Handy–Bessis bounds for the potential −0.5/r + 0.5r² + r³ (three dimensions, ℓ = 1)

A particle in three dimensions has H = ½p² + V(r), with V = −0.5/r + 0.5r² + r³ and ħ = m = 1. Its angular momentum is ℓ = 1. Bound the lowest level of this sector, E₀.

Bounds, including derived ones, are rounded outwards (lower ones down, upper ones up). Unless stated otherwise, widths come from the printed numbers.

The reduced radial function u obeys −0.5u″ + Uu = Eu, with U = r⁻² − 0.5r⁻¹ + 0.5r² + r³, and vanishes at the origin like r². The lowest state has no node, so μₜ = ∫rᵗ Gu dr, with G = r², are the moments of a positive measure. For a test function Gh, (H − E)Gh = GR with
  R = −0.5h″ − 2r⁻¹h′ + (r³ + 0.5r² − 0.5r⁻¹ − E)h.
At E = E₀, ∫GRu dr = 0. Taking h = rᵗ gives
  μₜ₊₃ + 0.5μₜ₊₂ − Eμₜ − 0.5μₜ₋₁ − 0.5t(t + 3)μₜ₋₂ = 0
With μ₀ = 1, in terms of E, μ₁, μ₋₁ and μ₂,
  μ₃ = E + 0.5μ₋₁ − 0.5μ₂
  μ₄ = 0.5 − 0.5E + Eμ₁ + 1.75μ₋₁ + 0.25μ₂
  μ₅ = 4.75 + 0.25E + 0.5μ₁ − 0.5Eμ₁ − 0.875μ₋₁ − 0.125μ₂ + Eμ₂
  μ₆ = (−38 − 2E + 16E² + 140μ₁ + 4Eμ₁ + 7μ₋₁ + 8Eμ₋₁ + 9μ₂ − 16Eμ₂)/16

Their Hankel matrix must be positive, also when weighted by r⁻¹. For instance,
  μ₁μ₃ − μ₂² = Eμ₁ − 0.5μ₁μ₂ + 0.5μ₁μ₋₁ − μ₂² ≥ 0
  μ₂μ₄ − μ₃² = −E² + 0.5μ₂ + 0.5Eμ₂ − Eμ₋₁ + Eμ₁μ₂ + 2.25μ₂μ₋₁ − 0.25μ₋₁² ≥ 0
Where that fails, some h has R > 0, which the integral above forbids at E₀. At E = 3,
  h = r³ + 30r² − 130r + 140
  h′ = 3r² + 60r − 130
  h″ = 6r + 60
  R = r⁶ + 30.5r⁵ − 115r⁴ + 72r³ − 20.5r² + 366r − 505 + 190r⁻¹
R is positive for r > 0, with minimum 12 at r ≈ 0.793. As h > 0 too, the local energy E + R/h exceeds E, and E₀ > 3 (Barta).
At E = 5.5,
  h = r⁵ + 50r⁴ − 300r³ + 500r² − 50r − 321
  h′ = 5r⁴ + 200r³ − 900r² + 1000r − 50
  h″ = 20r³ + 600r² − 1800r + 1000
  R = r⁸ + 50.5r⁷ − 275r⁶ + 344.5r⁵ − 75.5r⁴ + 1259r³ − 3460.5r² + 2725r − 709.5 + 260.5r⁻¹
R is positive for r > 0, with minimum 2.4 at r ≈ 1.43. Here h changes sign at r ≈ 1.75. Kept only where h < 0, so that hR < 0, the test function is a trial state of energy below E, so E₀ < 5.5.
The table has the best bounds found as more moments are used, each with an exactly checked h. Diagonalization guides the search for E. The interval's width is relative to the first excitation energy in this sector, E₁ − E₀ ≈ 4.71.

moments up to | matrix size | E₀ | width | seconds
r⁴ | 3 | none | — | 0.02
r⁶ | 4 | ≥ 3.3 | — | 0.03
r⁸ | 5 | [3.99, 5.2] | 0.26 | 0.03
r¹⁰ | 6 | [4.00, 4.173] | 0.037 | 0.04
r¹² | 7 | [4.130, 4.161] | 0.0066 | 0.05
r¹⁴ | 8 | [4.1364, 4.1404] | 8.5×10⁻⁴ | 0.06
r¹⁶ | 9 | [4.13848, 4.13914] | 1.4×10⁻⁴ | 0.07
r²⁰ | 11 | [4.138891, 4.1389172] | 5.6×10⁻⁶ | 0.1
r²⁴ | 13 | [4.13891273, 4.13891324] | 1.1×10⁻⁷ | 0.2

With moments up to r¹⁰: leaving out the matrix weighted by r⁻¹ changes the unrounded width by less than 3%. Any positive factor may multiply both the measure and the test function, which changes the recursion. With moments up to r¹⁰, and factors scaled to the diagonalized state's size:

factor | E₀ | width
exp(−r) | [4.112, 4.21] | 0.021
exp(−3r) | [4.08, 4.149] | 0.015
exp(−6r) | [4.04, 4.155] | 0.024
exp(−0.5r²) | [4.1369, 4.150] | 0.0028
exp(−r²) | [4.1382, 4.13911] | 1.9×10⁻⁴
exp(−3r²) | ≤ 4.52 | —

With the factor exp(−r²),
  R = −0.5h″ + (2r − 2r⁻¹)h′ + (r³ − 1.5r² + 5 − 0.5r⁻¹ − E)h
  μₜ₊₃ − 1.5μₜ₊₂ + [(2t + 5) − E]μₜ − 0.5μₜ₋₁ − 0.5t(t + 3)μₜ₋₂ = 0
At E = 4.137,
  h = r⁵ − 2.4r⁴ − 7r³ + 16r² − 20.4r + 80.6
  h′ = 5r⁴ − 9.6r³ − 21r² + 32r − 20.4
  h″ = 20r³ − 28.8r² − 42r + 32
  R = r⁸ − 3.9r⁷ − 3.4r⁶ + 37.363r⁵ − 66.1712r⁴ + 44.359r³ − 5.992r² − 3.4052r − 0.2422 + 0.5r⁻¹
R is positive for r > 0, with minimum 0.042 at r ≈ 0.550. Also h > 0, so E₀ > 4.137.
At E = 4.17,
  h = r³ − r² + 1.7r − 14.7
  h′ = 3r² − 2r + 1.7
  h″ = 6r − 2
  R = r⁶ − 2.5r⁵ + 3.2r⁴ − 10.42r³ + 16.72r² − 3.689r − 8.051 + 3.95r⁻¹
R is positive for r > 0, with minimum 0.051 at r ≈ 0.775. Here h changes sign at r ≈ 2.57, so E₀ < 4.17.

moments up to | E₀ with this factor | width | seconds
r⁴ | ≤ 16.7 | — | 0.03
r⁶ | [3.92, 4.160] | 0.051 | 0.03
r⁸ | [4.1381, 4.151] | 0.0027 | 0.04
r¹⁰ | [4.1382, 4.13911] | 1.9×10⁻⁴ | 0.04
r¹² | [4.138898, 4.13897] | 1.5×10⁻⁵ | 0.05
r¹⁴ | [4.1389119, 4.1389159] | 8.5×10⁻⁷ | 0.06
r¹⁶ | [4.13891286, 4.13891312] | 5.5×10⁻⁸ | 0.07

Perturbation theory about the Coulomb potential −6/r, whose lowest state is r² exp(−3r), multiplies that state by 1 + h₁ + h₂ + …, with
  h₁ = (297r − 30r² − 20r³ − 9r⁴)/108
  h₂ = (4960893r² − 1270696r³ − 642726r⁴ − 187110r⁵ + 81900r⁶ + 26568r⁷ + 5103r⁸)/1469664
Its partial sums, of the terms as rounded, compare with the best bounds on E₀ as follows.

order | energy term | sum | (sum − nearer bound)/(E₁ − E₀)
0 and 1 | 185/36 ≈ 5.139 | 5.139 | 0.21
2 | ≈ −1.753 | 3.386 | −0.16
3 | ≈ 1.686 | 5.072 | 0.20
4 | ≈ −7.887 | −2.815 | −1.5
5 | ≈ 116.707 | 113.892 | 23

Let E* be the lowest level for ℓ = 2. With test functions r³ exp(−r²) h,
  R = −0.5h″ + (2r − 3r⁻¹)h′ + (r³ − 1.5r² + 7 − 0.5r⁻¹ − E)h
  μₜ₊₃ − 1.5μₜ₊₂ + [(2t + 7) − E]μₜ − 0.5μₜ₋₁ − 0.5t(t + 5)μₜ₋₂ = 0
  μ₃ = −7 + E + 0.5μ₋₁ + 1.5μ₂
  μ₄ = −10 + 1.5E − 9μ₁ + Eμ₁ + 3.75μ₋₁ + 2.25μ₂
  μ₅ = −8 + 2.25E − 13μ₁ + 1.5Eμ₁ + 5.625μ₋₁ − 7.625μ₂ + Eμ₂
At E = 6.1,
  h = r³ + 20r² − 200r + 800
  h′ = 3r² + 40r − 200
  h″ = 6r + 40
  R = r⁶ + 18.5r⁵ − 230r⁴ + 1106.9r³ − 1102.5r² − 602r + 680 + 200r⁻¹
R is positive for r > 0, with minimum 21 at r ≈ 1.20. Also h > 0, so E* > 6.1.
At E = 6.44,
  h = r³ + 10r² − 10r − 61
  h′ = 3r² + 20r − 10
  h″ = 6r + 20
  R = r⁶ + 8.5r⁵ − 25r⁴ − 39.44r³ + 136.6r² − 42.6r − 99.16 + 60.5r⁻¹
R is positive for r > 0, with minimum 0.40 at r ≈ 0.995. Here h changes sign at r ≈ 2.63, so E* < 6.44.
Moments up to r¹⁶ put E* in [6.39516397, 6.39516439], and E* − E₀ in [2.25625085, 2.25625153].